¹³⁶Sn in the f7/2–p3/2–p1/2–h9/2–f5/2 shell model with pairing and quadrupole forces, spin 0

¹³⁶Sn is modelled as four neutrons outside an inert ¹³²Sn core, in the finite basis of the orbits 1f7/2, 2p3/2, 2p1/2, 0h9/2 and 1f5/2 at ε = 0, 0.9, 1.4, 1.6 and 2 MeV. They interact only through pairing of time-reversed states, with G = 0.15 MeV (so that a J = 0 pair in one orbit gains (j + ½)G), and the force −0.02 MeV·(r₁r₂/b²)² P₂(cos θ₁₂) between distinct nucleons, for oscillator orbitals of length b. Bound E, the lowest of the 76 levels with spin I = 0.

After allowing for any numerical error, bounds are rounded outwards (lower ones down, upper ones up). Gaps come from the printed numbers.

Some diagonal elements of the interaction V, in MeV:
f7/2–f7/2, J = 0, 2, 4, 6: −0.80, −0.09, 0.07, 0.07
f7/2–p3/2, J = 2…5: −0.13, 0.07, 0.03, 0.13
f7/2–p1/2, J = 3, 4: 0, 0
p3/2–p3/2, J = 0, 2: −0.47, 0.10
p3/2–p1/2, J = 1, 2: 0.17, 0.03
p1/2–p1/2, J = 0: −0.15
Between J = 0 pairs in f7/2, p3/2, p1/2, h9/2, f5/2, V ≈ [−0.80, −0.69, −0.30, −0.68, −0.55; −0.69, −0.47, −0.45, −0.47, −0.42; −0.30, −0.45, −0.15, −0.34, −0.51; −0.68, −0.47, −0.34, −0.95, −0.74; −0.55, −0.42, −0.51, −0.74, −0.64].

Average over all determinants of (f7/2)⁴. Pair counts times means of the unrounded V are 6·0.007 for f7/2–f7/2. With Σε = 0, this centroid, taken without regard to spin, is 0.04.

H is the sum over 6 pairs of V + (ε₁ + ε₂)/3, whose lowest eigenvalues are at least −2.103 (J = 0), −0.187 (J = 2), −0.066 (J = 4) and 0.052 (J = 6). So E ≥ 6·(−2.103) ≥ −12.62. By Yang's bound one pair state holds at most 4·28/(2·30) = 28/15 pairs, so filling the multiplets gives E ≥ (28/15)·(−2.103) + (62/15)·(−0.187) ≥ −4.70.

Minimizing ⟨H⟩ over two-body density matrices that obey necessary conditions gives a lower bound. Coupled to good angular momentum, the matrix has 241 entries, with ⟨I²⟩ = 0. D, Q and G require ⟨O†O⟩ ≥ 0 for O = aa, a†a† and a†a, and T1 and T2 require ⟨O†O + OO†⟩ ≥ 0 for a†a†a† and a†a†a, in blocks labelled by the rank of O. Where a row's optimum clearly violates a block not yet imposed, one is named.
conditions | blocks, largest size | E ≥ | gap | violated eigenvalue | time
D | 9, 11 | −8.503 | 266% | G(1): −0.39 | 90 ms
DQ | 18, 11 | −8.503 | 266% | G(1): −0.39 | 0.2 s
DG | 19, 20 | −2.487 | 8.2% | T2(7/2): −0.016 | 0.7 s
DQG | 28, 20 | −2.487 | 8.2% | T2(7/2): −0.016 | 0.9 s
+T1 | 40, 65 | −2.487 | 8.2% | T2(7/2): −0.016 | 7 s
+T2 | 53, 204 | −2.344 | 2.1% | – | 110 s
From above, seniority 0 (14 states, 30 ms) gives −2.198 and diagonalization (2,529 states, 0.1 s) gives −2.296. So −2.344 ≤ E ≤ −2.296 MeV, with the lower bound from the +T2 row, whose own certificate isn't printed. Gaps to that upper bound are shares of 2.336 MeV, the trial state's gain below the centroid.

In the trial state, the DQG certificate's squares make up its gap of 0.191 MeV (D 65%, G 35%). Of its 10 G blocks, these matter most. Listed, from unrounded values, are the lowest eigenvalue at the DQ optimum, the MeV lost if the block is dropped, its squares' value in the trial state, and the main transitions in its leading square (where that is well determined).
block | eigenvalue | loss | value | transitions
(3) | −0.39 | 0.13 | 0.02 | 18% h9/2→f7/2, 12% f5/2→p3/2, 12% f5/2→p1/2
(5) | −0.29 | 0.11 | 0.02 | 23% f5/2→f7/2, 14% p3/2→f7/2, 13% h9/2→f7/2
(1) | −0.39 | 0.057 | 0.003 | –
(2) | −0.35 | 0.023 | 0.01 | 34% h9/2→f7/2, 17% f5/2→f7/2, 11% f5/2→p3/2
(4) | −0.29 | 0.014 | 0.01 | 30% f5/2→p3/2, 24% p1/2→f7/2, 15% f5/2→f7/2
(6) | −0.17 | 0.0096 | 0.005 | 36% h9/2→p3/2, 36% f5/2→f7/2, 12% h9/2→f7/2

The orbits' occupations (uncertified), and the number of pairs in the fullest J = 0 state:
optimum | f7/2 | p3/2 | p1/2 | h9/2 | f5/2 | pairs
DQ | 1.60 | 0.77 | 0.31 | 0.89 | 0.43 | 4.50
DQG | 2.84 | 0.50 | 0.13 | 0.34 | 0.20 | 1.66
+T1 | 2.84 | 0.50 | 0.13 | 0.34 | 0.20 | 1.66
+T2 | 2.95 | 0.44 | 0.11 | 0.33 | 0.18 | 1.64
seniority 0 | 3.03 | 0.41 | 0.10 | 0.31 | 0.16 | 1.70
diagonalization | 2.99 | 0.44 | 0.10 | 0.31 | 0.16 | 1.65

The lowest level of each of these spins, with the same H, has these two lower bounds and upper bound:
I | DQG | +T2 | E ≤
0 | −2.49 | −2.35 | −2.29
2 | −2.43 | −2.25 | −0.94
4 | −2.25 | −1.95 | −0.68
6 | −1.87 | −1.45 | −0.65
8 | −1.23 | −0.72 | 0.31
10 | −0.32 | 0.23 | 1.46
Above the I = 0 level, I = 2 lies at 0.04 to 1.41, I = 4 lies at 0.34 to 1.67 and I = 6 lies at 0.84 to 1.70 MeV, and I = 8 and 10 lie above it too.